Quantum bond vibrations in a C₁₄H₁₂²⁺ skeleton with one six-membered ring and one eight-membered ring

In a Su–Schrieffer–Heeger model without Coulomb terms, 12 π electrons in all, each of spin ½, move on 14 carbon atoms, bonded along 1–2–3–4–5–6–7–8–1, 5–9–10–11–12–13–14–9. The one-electron matrix h has −t on each of the 15 bonds, and each t is the coordinate of its own untruncated oscillator, with the potential (t − 1)²/κ and the quantum ω. In units of an unstrained bond's hopping, κ = 1 and ω = 0.1. Enclose the ground energy E, counted from the free oscillators' zero-point energy.

Bounds are rounded outwards (lower ones down, upper ones up), and both terms of a bond's energy are rounded so as to lower it. The tables' gaps come from the printed numbers.

At t = 1, det(x + h) = x²(x − 1)(x + 1)(x² − 2)(x⁸ − 12x⁶ + 49x⁴ − 78x² + 38). The occupied Hückel levels are −2.266, −1.914, −1.529, −1.414, −1.000, −0.930, which give −18.106. A Lewis structure that doubles 1–8, 2–3, 4–5, 6–7, 9–14, 10–11, at t = 2, gives E ≤ −6·3 = −18.

At any geometry the electrons' energy is at least −tr|X| − 2μ, with X = h − μ, and tr|X| ≤ tr(A + XA⁻¹X)/2 for every matrix A > 0. That is quadratic in the t's, so H lies above a set of softened harmonic oscillators. For μ = 0 and a diagonal A, each atom adds −A/2. A bond gains −ct², with c the mean of 1/A on its two atoms, and its ground energy is −c/(1 − κc) + (ω/2)(√(1 − κc) − 1).
A = 2.5, as in McClelland's bound, gives E ≥ −14·1.25 − 15(0.6667 + 0.0113) = −27.67. Better, take A = 2.4 on the twelve atoms with two bonds and 2.8 on the two atoms with three bonds:
ten bonds of type 2–2: c = 5/12, 1 − κc = 7/12, energy −0.7143 − 0.0119
four bonds of type 2–3: c = 65/168, 1 − κc = 103/168, energy −0.6311 − 0.0109
one bond of type 3–3: c = 5/14, 1 − κc = 9/14, energy −0.5556 − 0.01
So E ≥ −(12·2.4 + 2·2.8)/2 − 10·0.7262 − 4·0.642 − 1·0.5656 = −27.5956.

From above, relaxing the bonds to t = 1 + κp, with p the bond order, moves the levels to −3.57, −3.12, −2.41, −2.29, −1.69, −1.51, at an elastic cost of 5.536. From the unrounded levels, that determinant gives E ≤ −23.635, and mixing in states with one phonon and one electron–hole pair gives E ≤ −23.700 (20 ms). The unrounded levels' HOMO–LUMO gap goes from 0.930 to 1.515. The tables give upper minus lower bound relative to the upper bound's gain over Hückel, here 5.594. The choice A = |X|, with μ at the Fermi level, makes the inequality exact at one geometry. At the relaxed one its diagonal is 2.14, 2.11, 2.15, 2.08, 2.39, 2.08, 2.15, 2.11, 2.48, 2.16, 2.24, 2.19, 2.24, 2.16. The first two rows are worked above, and each later bound is a separate certificate with a full matrix A.
A | E ≥ | gap
a number | −27.67 | 71%
by number of bonds | −27.5956 | 70%
|X| with every t ≈ 1.60 | −24.029 | 5.9%
|X| at the relaxed geometry | −23.950 | 4.5%
optimized (40 ms) | −23.939 | 4.3%

At the relaxed geometry the comparison potential touches the true one and is convex, so for classical nuclei that geometry is the global minimum (to 10⁻⁶ in energy). The optimized A leaves frequencies of 0.40, 0.46, 0.49, 0.49, 0.53, 0.58, 0.58, 0.61, 0.63, 0.69, 0.69, 0.72, 0.72, 0.75, 0.77 times ω. Against the determinant it loses 0.304, 2.8% of that in the potential's minimum and 97.2% in zero-point energy, while the phonon admixture gains 0.065. Uncertified:
bonds | Hückel p | relaxed t | mean t in the lower bound
1–2, 1–8 | 0.61 | 1.62 | 1.61
2–3, 7–8 | 0.59 | 1.58 | 1.58
3–4, 6–7 | 0.64 | 1.65 | 1.64
4–5, 5–6 | 0.54 | 1.54 | 1.53
5–9 | 0.43 | 1.39 | 1.40
9–10, 9–14 | 0.59 | 1.60 | 1.59
10–11, 13–14 | 0.68 | 1.69 | 1.68
11–12, 12–13 | 0.65 | 1.65 | 1.64

one change | range of relaxed t | E ≥, relaxed A | E ≥, optimized A | E ≤ | gap
ω = 0.03 | as above | −23.730 | −23.729 | −23.656 | 1.3%
ω = 0.3 | as above | −24.578 | −24.503 | −23.812 | 12%
ω = 0.5 | as above | −25.206 | −25.027 | −23.907 | 19%
ω = 1 | as above | −26.776 | −26.230 | −24.096 | 36%
κ = 0.1 | 1.04 to 1.07 | −18.696 | −18.696 | −18.667 | 5.2%
κ = 0.2 | 1.08 to 1.14 | −19.285 | −19.284 | −19.229 | 4.9%
κ = 0.3 | 1.12 to 1.21 | −19.871 | −19.870 | −19.789 | 4.8%
κ = 1.2 | 1.47 to 1.82 | unstable | −25.098 | −24.815 | 4.2%
κ = 1.5 | 1.57 to 2.03 | unstable | −26.843 | −26.487 | 4.2%